Consistent marginals for the spin-½ Heisenberg J₁–J₂–J₃ chain

Each site n ∈ ℤ has a spin Sₙ of length ½ (ħ = 1), and

H = Σₙ [Sₙ·Sₙ₊₁ − 2 Sₙ·Sₙ₊₂ + 1.5 Sₙ·Sₙ₊₃].

Bound the ground-state energy per site, e, by requiring a cluster's density matrix to look translation invariant.

Gaps and percentages come from the printed, rounded numbers.

On S₁…S₇, sharing each term equally among its copies gives

K = (1/6) (S₁·S₂ + S₂·S₃ + S₃·S₄ + S₄·S₅ + S₅·S₆ + S₆·S₇) − (2/5) (S₁·S₃ + S₂·S₄ + S₃·S₅ + S₄·S₆ + S₅·S₇) + (3/8) (S₁·S₄ + S₂·S₅ + S₃·S₆ + S₄·S₇),

whose translates add up to H. The sectors of K begin at −1.4841 for total spin ½ (14 multiplets), −1.160 for 3/2 (14), −0.622 for 5/2 (6) and 0.125 for 7/2 (1). So e ≥ −1.4841 (bounds are verified and rounded outwards). Averaged over translations, the true state has the same reduced density matrix (marginal) on S₁…S₆ and S₂…S₇, and minimizing ⟨K⟩ under that condition raises the bound to −1.4433. To see what matters, each row below requires one more operator to have the same mean on all its copies in the cluster. Each was picked for its gain and simplicity, from up to 13 tried at that step.

operator | copies' means in the previous optimal density matrix | e ≥ | part of the full gain so far
Sₙ·Sₙ₊₃ | −0.422, −0.475, −0.475, −0.422 | −1.4781 | 15%
Sₙ·Sₙ₊₁ | −0.379, −0.374, −0.303, −0.303, −0.374, −0.379 | −1.4433 | 100%

The multipliers of these conditions add terms that cancel between translates. Rounded, they give the certificate

K′ = −0.1 S₂·S₃ + 0.6 S₃·S₄ + 0.6 S₄·S₅ − 0.1 S₅·S₆ − 0.4 S₁·S₃ − 0.4 S₂·S₄ − 0.4 S₃·S₅ − 0.4 S₄·S₆ − 0.4 S₅·S₇ + 0.8 S₁·S₄ − 0.05 S₂·S₅ − 0.05 S₃·S₆ + 0.8 S₄·S₇.

The sectors of K′ begin at −1.44451 for total spin ½, −1.419 for 3/2, −1.349 for 5/2 and 0.125 for 7/2. So e ≥ −1.4446. The last row's −1.4433 uses the multipliers before rounding, in a separate certificate.

Matrix-product states of bond dimension χ give e ≤ −1.209 (χ = 2), −1.289 (χ = 4), −1.323 (χ = 8), −1.328 (χ = 16) and −1.329 (χ = 32). The best product state found has −1.125, so the correlation energy is about 0.204. The table's three lower bounds impose no condition, equal means for the terms of H, and equal marginals. The gap from the third to −1.329 is given relative to the correlation energy.

cluster | states | no condition | terms of H | marginals | gap | time
S₁…S₄ | 16 | −1.827 | −1.75 | −1.75 | 206% | 0.03 s
S₁…S₅ | 32 | −1.618 | −1.613 | −1.613 | 139% | 0.05 s
S₁…S₆ | 64 | −1.614 | −1.613 | −1.613 | 139% | 0.06 s
S₁…S₇ | 128 | −1.4841 | −1.4433 | −1.4433 | 56% | 0.08 s
S₁…S₈ | 256 | −1.484 | −1.4433 | −1.4433 | 56% | 0.1 s
S₁…S₉ | 512 | −1.432 | −1.398 | −1.398 | 34% | 0.3 s
S₁…S₁₀ | 1024 | −1.441 | −1.398 | −1.398 | 34% | 3 s

Hence −1.398 ≤ e ≤ −1.329. The lower bound comes from the marginals on S₁…S₉, by a separate certificate that is not printed. On S₁…S₁₀, operators outside H add nothing to the digits of −1.398.

uncertified mean | optimum on 7 spins | on 10 | trial state
Sₙ·Sₙ₊₁ | −0.351 | −0.349 | −0.342
Sₙ·Sₙ₊₂ | 0.249 | 0.244 | 0.238
Sₙ·Sₙ₊₃ | −0.397 | −0.374 | −0.341

The optimum has entropy 1.00 bits on S₁…S₇ but 1.60 on S₁…S₆, a drop that no translation-invariant state can have. On S₁…S₁₀ the drop is 1.0 bits.

With coefficient g on O = Sₙ·Sₙ₊₃, equal marginals within S₁…S₈ and freshly optimized trial states with χ ≤ 16 give:

g | e ≥ | e ≤ | product state | gap | ⟨O⟩ at the optimum | in the trial state
0.375 | −1.028 | −0.973 | −0.844 | 43% | −0.334 | −0.284
0.75 | −1.158 | −1.084 | −0.938 | 51% | −0.361 | −0.307
1.5 | −1.4433 | −1.328 | −1.125 | 57% | −0.397 | −0.340
2.25 | −1.750 | −1.591 | −1.313 | 57% | −0.417 | −0.361
3 | −2.067 | −1.868 | −1.500 | 54% | −0.429 | −0.376